Sharing the field among bonds: the XYZ model in a field on an infinite chain of linked triangles

Each site has a spin ½ with Pauli matrices X, Y, Z, and a string is a product of these. H is the sum of h over all shifts of the site numbers by multiples of 3. Enclose the ground-state energy per cell, e₀, for
  (a) h = −3X₁X₂ + Y₁Y₂ − Z₁Z₂ − 5X₁X₃ + Y₁Y₃ − 5X₂X₃ − 2X₃X₄ − Y₃Y₄ − Z₃Z₄ − 8Z₁ − 8Z₂ − 8Z₃
  (b) h = −3X₁X₂ + Z₁Z₂ − 3X₁X₃ − 4X₂X₃ + Y₂Y₃ + Z₂Z₃ − 3X₃X₄ + Z₃Z₄ − 4Z₁ − Z₂ − 4Z₃
  (c) h = −8X₁X₂ − 3Y₁Y₂ + Z₁Z₂ − 8X₁X₃ − 3Y₁Y₃ + Z₁Z₃ − 8X₂X₃ − 3Y₂Y₃ + Z₂Z₃ − 10X₃X₄ − 5Y₃Y₄ − Z₃Z₄ − 18Z₁ − 12Z₂ − 18Z₃
  (d) h = −4X₁X₂ + Y₁Y₂ + Z₁Z₂ − 2X₁X₃ + Y₁Y₃ − 4X₂X₃ − 2X₃X₄ − 2Z₁ − 2Z₂ − 8Z₃

Bounds are rounded outwards (lower ones down, upper ones up). Percentages come from the rounded numbers as printed.

(a) Giving each term its own lowest eigenvalue, e₀ ≥ −44. On one bond, ZZ = q = ±1 is conserved, so YY = −qXX and the second Z is q times the first. That leaves two anticommuting strings, so xXX + yYY + zZZ with fields −b and −b′ has the lowest level qz − √((x − qy)² + (b + qb′)²), listed below for q = 1 and then −1. Each site's field may be divided among its bonds so as to raise the total. Split h, up to shifts, into the left sides of
  −3X₁X₂ + Y₁Y₂ − Z₁Z₂ − 2Z₁ − 4Z₂ ≥ min(−1 − √(4² + 6²), 1 − √(2² + 2²)) = −1 − 2√13
  −5X₁X₃ + Y₁Y₃ − (9/2)Z₁ − (9/2)Z₃ ≥ min(−√(6² + 9²), −√(4² + 0²)) = −3√13
  −5X₂X₃ − 4Z₂ − (7/2)Z₃ ≥ min(−√(5² + (15/2)²), −√(5² + (1/2)²)) = −5√13/2
  −2X₃X₄ − Y₃Y₄ − Z₃Z₄ − (3/2)Z₄ ≥ min(−1 − √(1² + (3/2)²), 1 − √(3² + (3/2)²)) = −1 − √13/2
So e₀ ≥ −2 − 8√13 ≥ −30.8445.

For an upper bound, take the state (unnormalized, with Z = 1 on ↑), repeated every three sites:
  6|↑↑↑⟩ + |↑↓↓⟩ + |↓↑↓⟩ + |↓↓↑⟩ on sites 1, 2 and 3, with ⟨X₁⟩ = ⟨Y₁⟩ = ⟨X₃⟩ = ⟨Y₃⟩ = 0, ⟨Z₁⟩ = ⟨Z₂⟩ = ⟨Z₃⟩ = ⟨Z₁Z₂⟩ = 35/39, ⟨X₁X₂⟩ = ⟨X₁X₃⟩ = ⟨X₂X₃⟩ = 14/39, ⟨Y₁Y₂⟩ = ⟨Y₁Y₃⟩ = −10/39
A term's mean is the product of its parts' means in the blocks. This gives ⟨h⟩ = −3·(14/39) − 10/39 − 35/39 − 5·(14/39) − 10/39 − 5·(14/39) − (35/39)·(35/39) − 8·(35/39) − 8·(35/39) − 8·(35/39) ≤ −28.4207.

Hence −30.8445 ≤ e₀ ≤ −28.4207, a gap of 8.5% of the trial energy's depth below the spectrum's mean (at 0). A ring of 12 sites gives −28.503 (uncertified).

(b) Term by term, e₀ ≥ −26. Split h, up to shifts, into the left sides of
  −3X₁X₂ + Z₁Z₂ − 2Z₁ − Z₂ ≥ min(1 − √(3² + 3²), −1 − √(3² + 1²)) = −1 − √10
  −3X₁X₃ − Z₃ ≥ min(−√(3² + 1²), −√(3² + 1²)) = −√10
  −4X₂X₃ + Y₂Y₃ + Z₂Z₃ − Z₃ ≥ min(1 − √(5² + 1²), −1 − √(3² + 1²)) = −1 − √10
  −3X₃X₄ + Z₃Z₄ − 2Z₃ − 2Z₄ ≥ min(1 − √(3² + 4²), −1 − √(3² + 0²)) = −4
So e₀ ≥ −6 − 3√10 ≥ −15.4869.

For an upper bound, take these blocks side by side, repeated every three sites:
  3|↑⟩ + 2|↓⟩ on site 1, with ⟨X₁⟩ = 12/13, ⟨Z₁⟩ = 5/13
  |↑⟩ + |↓⟩ on site 2, with ⟨X₂⟩ = 1, ⟨Y₂⟩ = ⟨Z₂⟩ = 0
  3|↑⟩ + 2|↓⟩ on site 3, with ⟨X₃⟩ = 12/13, ⟨Y₃⟩ = 0, ⟨Z₃⟩ = 5/13
This gives ⟨h⟩ = −3·(12/13) − 3·(12/13)·(12/13) − 4·(12/13) − 3·(12/13)·(12/13) + (5/13)·(5/13) − 4·(5/13) − 4·(5/13) = −2451/169 ≤ −14.5029.

Hence −15.4869 ≤ e₀ ≤ −14.5029, a gap of 6.8% of the trial energy's depth below the spectrum's mean (at 0). A ring of 12 sites gives −14.570.

(c) Term by term, e₀ ≥ −100. Split h, up to shifts, into the left sides of
  −8X₁X₂ − 3Y₁Y₂ + Z₁Z₂ − 6Z₁ − 6Z₂ ≥ min(1 − √(5² + 12²), −1 − √(11² + 0²)) = −12
  −8X₁X₃ − 3Y₁Y₃ + Z₁Z₃ − 6Z₁ − 6Z₃ ≥ −12
  −8X₂X₃ − 3Y₂Y₃ + Z₂Z₃ − 6Z₂ − 6Z₃ ≥ −12
  −10X₃X₄ − 5Y₃Y₄ − Z₃Z₄ − 6Z₃ − 6Z₄ ≥ min(−1 − √(5² + 12²), 1 − √(15² + 0²)) = −14
So e₀ ≥ −50.

Both values of q tie on every bond, as these fields are tuned to make a product state exact. With ⟨Z⟩ = 2/3 and ⟨X⟩ = √5/3 on every site, ⟨h⟩ = −34·(5/9) + 2·(4/9) − 48·(2/3) = −50. The bounds meet, so e₀ = −50.

(d) Term by term, e₀ ≥ −27. Split h, up to shifts, into the left sides of
  −4X₁X₂ + Y₁Y₂ + Z₁Z₂ − (5/2)Z₁ − 2Z₂ ≥ min(1 − √(5² + (9/2)²), −1 − √(3² + (1/2)²)) = 1 − √181/2
  −2X₁X₃ + Y₁Y₃ + (1/2)Z₁ − 3Z₃ ≥ min(−√(3² + (5/2)²), −√(1² + (7/2)²)) = −√61/2
  −4X₂X₃ − (7/2)Z₃ ≥ min(−√(4² + (7/2)²), −√(4² + (7/2)²)) = −√113/2
  −2X₃X₄ − (3/2)Z₃ ≥ min(−√(2² + (3/2)²), −√(2² + (3/2)²)) = −5/2
So e₀ ≥ −3/2 − √61/2 − √113/2 − √181/2 ≥ −17.4471.

For an upper bound, take the state, repeated every three sites:
  7|↑↑↑⟩ − 2|↑↑↓⟩ − 4|↑↓↑⟩ + 2|↑↓↓⟩ − 4|↓↑↑⟩ + 2|↓↑↓⟩ + 4|↓↓↑⟩ − 2|↓↓↓⟩ on sites 1, 2 and 3, with ⟨X₁⟩ = −104/113, ⟨Z₁⟩ = ⟨Z₂⟩ = ⟨Z₁Z₂⟩ = 33/113, ⟨X₃⟩ = −76/113, ⟨Z₃⟩ = 81/113, ⟨X₁X₂⟩ = 104/113, ⟨X₁X₃⟩ = ⟨X₂X₃⟩ = 76/113, ⟨Y₁Y₂⟩ = −24/113, ⟨Y₁Y₃⟩ = −12/113
This gives ⟨h⟩ = −4·(104/113) − 24/113 + 33/113 − 2·(76/113) − 12/113 − 4·(76/113) − 2·(−76/113)·(−104/113) − 2·(33/113) − 2·(33/113) − 8·(81/113) ≤ −15.8840.

Hence −17.4471 ≤ e₀ ≤ −15.8840, a gap of 9.8% of the trial energy's depth below the spectrum's mean (at 0). A ring of 12 sites gives −15.967.